Lehmann's bounds on three ¹Σ⁺ and two ³Σ⁺ levels of BeHe⁴⁺ at R = 0.5 bohr

Two electrons move in the continuum around fixed nuclei: Be and He are a distance R apart, where R = 0.5. In atomic units Ĥ = h₁ + h₂ + 1/r₁₂, with h = −∇²/2 − 4/r_Be − 2/r_He. Energies omit the nuclear repulsion, 8/0.5 = 16. The point group is C∞v, of whose rotations about the z axis only multiples of 45° are used to sort the states. In each of the sectors ¹Σ⁺ (totally symmetric) and ³Σ⁺, the levels are E₀ ≤ E₁ ≤ …, with each multiplet counted once. Enclose the lowest few together.

Energy bounds are rounded outwards (lower ones and ρ down, upper ones up), and certified gaps are rounded up. Heights above E₀ and their percentages come from the printed bounds.

The states of h below −0.92 are counted by the eigenvalues above 1 of its Birman–Schwinger kernel. Expanding that in 1300 Sturmians, with a bound on the rest, shows that eigenvalue number 31 is at most 0.912, so there are only 30: 10×σ + 6×π + 3×δ + φ. Gaussian orbitals |i⟩ approximate those, and 6×σ + 3×π + δ more allow for correlation. Bounds on their residuals prove h ≥ Σ eᵢ|i⟩⟨i| − 0.92(1 − P), where P projects on all 44. These are the main ones used below, with their radius about the centre of charge, their mean inverse distance from each kind of centre (which shows where they sit) and their e:

orbital | √⟨r²⟩ | ⟨1/r_Be⟩ | ⟨1/r_He⟩ | e
1σ | 0.416 | 4.01 | 2.30 | −12.134
2σ | 0.790 | 1.79 | 2.22 | −5.354
3σ | 1.32 | 1.18 | 0.93 | −3.633
4σ | 2.0 | 0.72 | 0.82 | −2.202
5σ | 1.8 | 0.70 | 0.72 | −2.057
6σ | 2.8 | 0.57 | 0.48 | −1.729

Without repulsion a configuration has its bare energy, the sum of its e. A state with an electron outside P is only known to lie above −12.134 − 0.92 = −13.054, a ceiling on every bound from these orbitals. Bazley's projection restores part of the repulsion: by Cauchy–Schwarz, 1/r₁₂ is at least the operator that is (Q r₁₂ Q)⁻¹ on a set Q of configurations and 0 elsewhere, so that replacement lowers every level.

Alone in Q, a configuration is lifted by 1/⟨r₁₂⟩, which is less than its true ⟨1/r₁₂⟩, while the others stay at their bare energies. The lowest few are:

sector | configuration | bare | ⟨r₁₂⟩ | bare + 1/⟨r₁₂⟩ | ⟨1/r₁₂⟩
¹Σ⁺ | (1σ)² | −12.134 − 12.134 = −24.268 | 0.5212 | −22.35 | 2.58
¹Σ⁺ | 1σ 2σ | −12.134 − 5.354 = −17.488 | 0.7574 | −16.17 | 1.84
¹Σ⁺ | 1σ 3σ | −12.134 − 3.633 = −15.767 | 1.258 | −14.97 | 1.11
¹Σ⁺ | 1σ 4σ | −12.134 − 2.202 = −14.336 | 1.957 | −13.83 | 0.718
¹Σ⁺ | 1σ 5σ | −12.134 − 2.057 = −14.191 | 1.732 | −13.61 | 0.705
³Σ⁺ | 1σ 2σ | −12.134 − 5.354 = −17.488 | 0.9065 | −16.38 | 1.30
³Σ⁺ | 1σ 3σ | −12.134 − 3.633 = −15.767 | 1.284 | −14.99 | 0.913
³Σ⁺ | 1σ 4σ | −12.134 − 2.202 = −14.336 | 1.969 | −13.83 | 0.631
³Σ⁺ | 1σ 5σ | −12.134 − 2.057 = −14.191 | 1.735 | −13.61 | 0.688
³Σ⁺ | 1σ 6σ | −12.134 − 1.729 = −13.863 | 2.606 | −13.48 | 0.485

That projection supplies a ρ ≤ Eₙ. Take the lowest n Ritz functions ψ of K correlated Gaussians, with upper bounds λ and residuals r = (Ĥ − λ)ψ. If their matrix of (Ĥ − x)(Ĥ − ρ) has k negative eigenvalues, then at least k levels lie between x and ρ, so Eₙ₋ₖ > x. That is Lehmann's bound. Even with half its kinetic energy, h is certified to stay above −21. So with T the electrons' kinetic energy and any s > 0, Ĥ + c ≥ (T + s)/2 for c = 42 + s/2. Dividing the product by Ĥ + c gives a weighted bound, in which (ρ + c)μ takes the place of ‖r‖² when x is near λ, for a certified μ ≥ 2⟨r|(T + s)⁻¹|r⟩. For comparison, "one by one" estimates the gap from applying that to single functions from the top down, each taking as its ρ the better of the result for the level above and Bazley's bound on it.

¹Σ⁺ has 16·17/2 (σ⊗σ) + 9·10/2 (π⊗π) + 4·5/2 (δ⊗δ) + 1·2/2 (φ⊗φ) = 192 configurations. With Q made from the lowest orbitals:

orbitals | size of Q | E₀ ≥ | E₁ ≥ | E₂ ≥ | E₃ ≥
1 | 1 | −22.350 | −17.488 | −15.767 | −14.336
2 | 3 | −22.314 | −16.144 | −15.767 | −14.336
4 | 4 | −22.304 | −16.143 | −15.767 | −14.336
5 | 7 | −22.259 | −16.143 | −14.928 | −14.336
7 | 16 | −22.250 | −16.092 | −14.926 | −13.863
13 | 22 | −22.246 | −16.089 | −14.925 | −13.863
18 | 47 | −22.231 | −16.073 | −14.894 | −13.764
30 | 83 | −22.225 | −16.072 | −14.885 | −13.764
37 | 130 | −22.160 | −16.008 | −14.839 | −13.727
44 | 192 | −21.948 | −15.877 | −14.774 | −13.690

Take n = 3, ρ = −13.69, s = 10 and c = 47. In brackets is each Ritz value's gap to its weighted lower bound, with both rounded outwards:

K | λ₀ | λ₁ | λ₂ | seconds
12 | −21.685 (1.471) | −15.508 (6.401) | −14.639 (5.283) | 0.5
24 | −21.795 (0.248) | −15.750 (1.746) | −14.713 (1.831) | 0.9
48 | −21.816 (0.038) | −15.793 (0.305) | −14.743 (0.281) | 2.1
96 | −21.8195 (0.0033) | −15.800 (0.024) | −14.746 (0.031) | 5.7
192 | −21.81980 (0.00031) | −15.8011 (0.0020) | −14.7471 (0.0026) | 19
384 | −21.819833 (0.000029) | −15.80121 (0.00026) | −14.74717 (0.00031) | 74

At K = 384, the certified gaps compare with the estimates from the matrix's diagonal alone:

level | ‖r‖²/(ρ − λ) | unweighted gap | μ(ρ + c)/(ρ − λ) | weighted gap | one by one
E₀ | 1.32/8.129833 ≈ 0.16 | 0.17 | 6.74×10⁻⁶·33.31/8.129833 ≈ 2.8×10⁻⁵ | 0.000029 | 3.5×10⁻⁵
E₁ | 1.31/2.11121 ≈ 0.62 | 0.63 | 1.62×10⁻⁵·33.31/2.11121 ≈ 0.00026 | 0.00026 | 0.00050
E₂ | 1.37/1.05717 ≈ 1.3 | 1.4 | 9.59×10⁻⁶·33.31/1.05717 ≈ 0.00030 | 0.00031 | 0.00030

level | leading configurations (uncertified) | best enclosure | height above E₀
E₀ | (1σ)² 98% | [−21.819862, −21.819833] | —
E₁ | 1σ 2σ 95% | [−15.80147, −15.80121] | [6.018363, 6.018652] (±0.0024%)
E₂ | 1σ 3σ 95% | [−14.74748, −14.74717] | [7.072353, 7.072692] (±0.0024%)

³Σ⁺ has 16·15/2 (σ⊗σ) + 9·8/2 (π⊗π) + 4·3/2 (δ⊗δ) = 162 configurations. With Q made from the lowest orbitals:

orbitals | size of Q | E₀ ≥ | E₁ ≥ | E₂ ≥
2 | 1 | −16.385 | −15.767 | −14.336
5 | 3 | −16.370 | −14.985 | −14.336
7 | 10 | −16.345 | −14.982 | −13.863
13 | 13 | −16.344 | −14.980 | −13.863
18 | 34 | −16.333 | −14.957 | −13.791
30 | 63 | −16.332 | −14.951 | −13.791
37 | 105 | −16.298 | −14.920 | −13.765
44 | 162 | −16.242 | −14.898 | −13.749

Take n = 2, ρ = −13.749, s = 10 and c = 47. In brackets is each Ritz value's gap to its weighted lower bound, with both rounded outwards:

K | λ₀ | λ₁ | seconds
8 | −15.943 (8.316) | −14.716 (6.496) | 0.3
16 | −16.166 (1.675) | −14.852 (2.084) | 0.6
32 | −16.218 (0.293) | −14.886 (0.319) | 1.3
64 | −16.227 (0.033) | −14.8913 (0.0415) | 3.1
128 | −16.2281 (0.0028) | −14.8919 (0.0034) | 9.2
256 | −16.22825 (0.00027) | −14.89197 (0.00036) | 32

At K = 256, the certified gaps compare with the estimates from the matrix's diagonal alone:

level | ‖r‖²/(ρ − λ) | unweighted gap | μ(ρ + c)/(ρ − λ) | weighted gap | one by one
E₀ | 1.57/2.47925 ≈ 0.63 | 0.64 | 1.97×10⁻⁵·33.251/2.47925 ≈ 0.00026 | 0.00027 | 0.00047
E₁ | 1.51/1.14297 ≈ 1.3 | 1.4 | 1.21×10⁻⁵·33.251/1.14297 ≈ 0.00035 | 0.00036 | 0.00035

level | leading configurations (uncertified) | best enclosure | height above E₀
E₀ | 1σ 2σ 99% | [−16.22852, −16.22825] | —
E₁ | 1σ 3σ 98% | [−14.89233, −14.89197] | [1.33592, 1.33655] (±0.024%)